Enclosing the natural occupation numbers of proline

Proline, C₅H₉NO₂, has the SMILES OC(=O)C1CCCN1, whose order numbers its heavy atoms. The conformer taken has these (x, y, z) in Å: O1 (0.34, 1.18, −2.21), C2 (0, −0.09, −1.84), O3 (0.27, −1.05, −2.52), C4 (−0.78, −0.13, −0.52), C5 (−0.26, −1.28, 0.40), C6 (0.30, −0.55, 1.65), C7 (0.46, 0.90, 1.18), N8 (−0.71, 1.07, 0.31), H on O1 (0.79, 1.09, −3.07), H on C4 (−1.82, −0.31, −0.83), H on C5 (0.50, −1.86, −0.12), H on C5 (−1.07, −1.97, 0.66), H on C6 (−0.43, −0.59, 2.47), H on C6 (1.24, −0.99, 2.01), H on C7 (1.42, 1.03, 0.66), H on C7 (0.43, 1.63, 2.01), H on N8 (−0.65, 1.92, −0.25). Ĥ is the Coulomb Hamiltonian of 8 electrons (54 more are frozen) in 8 orbitals: 28a² 29a² 30a² 31a² of Hartree–Fock (RHF) in 6-31G, and the span of their 4 most occupied MP2 natural virtuals. Its rounded integrals define a finite-basis problem, not the continuum one. Energies are in mEh, with totals counted from E(RHF) = −398.572 Eh. The Fock levels are 28a −482 (27% on H), 29a −478 (24% on O3), 30a −461 (30% on O3), 31a −372 (67% on N8), 32a 360 (59% on C2), 33a 598 (47% on C6), 34a 750 and 35a 895. Percentages are uncertified weights of orbitals on atoms (all H together) and, below, of vectors in excitations i → a of the RHF determinant (only the largest are listed).

ψ is the lowest of 1764 ¹A states (in C₁), and n₁ ≥ … ≥ n₈ are the eigenvalues of its spin-summed one-electron density matrix. Given sharp floors L under its energy and β under the next level, bound them from the energies E and occupations of trial states φ: configuration interaction truncated by excitation rank. Bounds are rounded outwards. Widths are taken from the printed bounds; other table entries, intermediate steps and diagnostics use unrounded values.

As an exception, sums of occupations come from their rounded bounds. The margin (±) from Weyl's inequality is rounded up.

The second ¹A level (42% 31a → 32a), rounded down, is β = 404. A verified Cholesky factorization of Ĥ − β plus a rank-one term proves that only ψ lies below it (this step needs the whole matrix, and is not timed below). A converged Temple bound gives L ≈ −23.2972. By Eckart, the angle between φ and ψ has sin²θ ≤ (E − L)/(β − L). Half of any orbital's occupation is a probability, sin²α, and no measurement separates two states by more than their angle, so α moves by at most θ. By min–max this holds for each n_k.

CISD lies 0.25418 above L, so θ ≤ arcsin √(0.25418/427.297) ≈ 0.02440. Its n₅ = 0.00973 has α = 0.0698, so ψ's lies between 2 sin²(0.0698 − θ) and 2 sin²(0.0698 + θ), in [0.004, 0.018]. Its n₄ = 1.9896 has α = 1.4986, so ψ's lies between 2 sin²(1.4986 − θ) and 2 sin²(1.4986 + θ), in [1.981, 1.996]. Weyl's inequality with the trace distance gives only n₅ = 0.0097 ± 0.0488, which does not even prove it positive. The last column divides by the uncertified true n₅ = 0.0100.
φ | dimension | ms to find φ | E − L | θ ≤ | true θ (uncertified) | n₄ of φ | of ψ | n₅ of φ | of ψ | width/n₅
RHF | 1 | <0.1 | 23.3 | 0.236 | 0.11 | 2 | [1.890, 2] | 0 | [0, 0.110] | 11
CISD | 153 | 1 | 0.254 | 0.0244 | 0.0090 | 1.9896 | [1.981, 1.996] | 0.0097 | [0.004, 0.018] | 1.4
CISDT | 569 | 17 | 0.179 | 0.0205 | 0.0072 | 1.9895 | [1.982, 1.995] | 0.0098 | [0.004, 0.017] | 1.3
CISDTQ | 1195 | 180 | 0.000780 | 0.00136 | 0.00040 | 1.9892 | [1.98883, 1.98963] | 0.0100 | [0.00966, 0.01043] | 0.077
CISDTQ5 | 1611 | 390 | 0.000325 | 0.000873 | 0.00025 | 1.9892 | [1.98897, 1.98949] | 0.0100 | [0.00979, 0.01030] | 0.051

With CISDTQ5's θ ≤ 0.000873:
occupation | φ's natural orbital | in φ | α | in ψ
n₁ | 41% 30a | 1.99964 | 1.55731 | [1.999587, 1.999682]
n₂ | 43% 28a | 1.99347 | 1.51361 | [1.99326, 1.99367]
n₃ | 59% 31a | 1.99150 | 1.50554 | [1.99126, 1.99173]
n₄ | 56% 29a | 1.98923 | 1.49735 | [1.98897, 1.98949]
n₅ | 60% 34a | 0.01004 | 0.07092 | [0.00979, 0.01030]
n₆ | 51% 35a | 0.00736 | 0.06071 | [0.00715, 0.00758]
n₇ | 48% 35a | 0.00588 | 0.05423 | [0.00568, 0.00607]
n₈ | 100% 33a | 0.00289 | 0.03801 | [0.00275, 0.00303]

The weak occupations, from n₅ on, add up to [0.0253, 0.0270], while 8 less the others gives [0.0254, 0.0270]. Provably none lies between 0.02 and 1.98, a common rule for choosing active orbitals. Lowering L by 0.1 would widen n₅ to [0.0061, 0.0149], by 1 to [0.001, 0.029] and by 10 to [0, 0.098].

Varying C2–C4 (moving its two sides rigidly), with new orbitals, CISDTQ5 gives:
C2–C4 | E − L | β − L | θ ≤ | n₄ of φ | of ψ | n₅ of φ | of ψ
1.30 Å | 0.00190 | 454 | 0.00205 | 1.9811 (30a) | [1.9802, 1.9819] | 0.0189 (32a) | [0.0181, 0.0198]
1.53 Å | 0.000325 | 427 | 0.000873 | 1.9892 (29a) | [1.98897, 1.98949] | 0.0100 (34a) | [0.00979, 0.01030]
1.80 Å | 0.000428 | 386 | 0.00106 | 1.9846 (31a) | [1.98418, 1.98493] | 0.0121 (34a) | [0.01181, 0.01247]
2.10 Å | 0.00196 | 356 | 0.00235 | 1.9634 (31a) | [1.9621, 1.9647] | 0.0316 (33a) | [0.0304, 0.0328]
2.40 Å | 0.00491 | 282 | 0.00418 | 1.9194 (31a) | [1.9161, 1.9228] | 0.0764 (32a) | [0.0732, 0.0797]

So n₅ is lower at 1.53 Å than at any other value shown.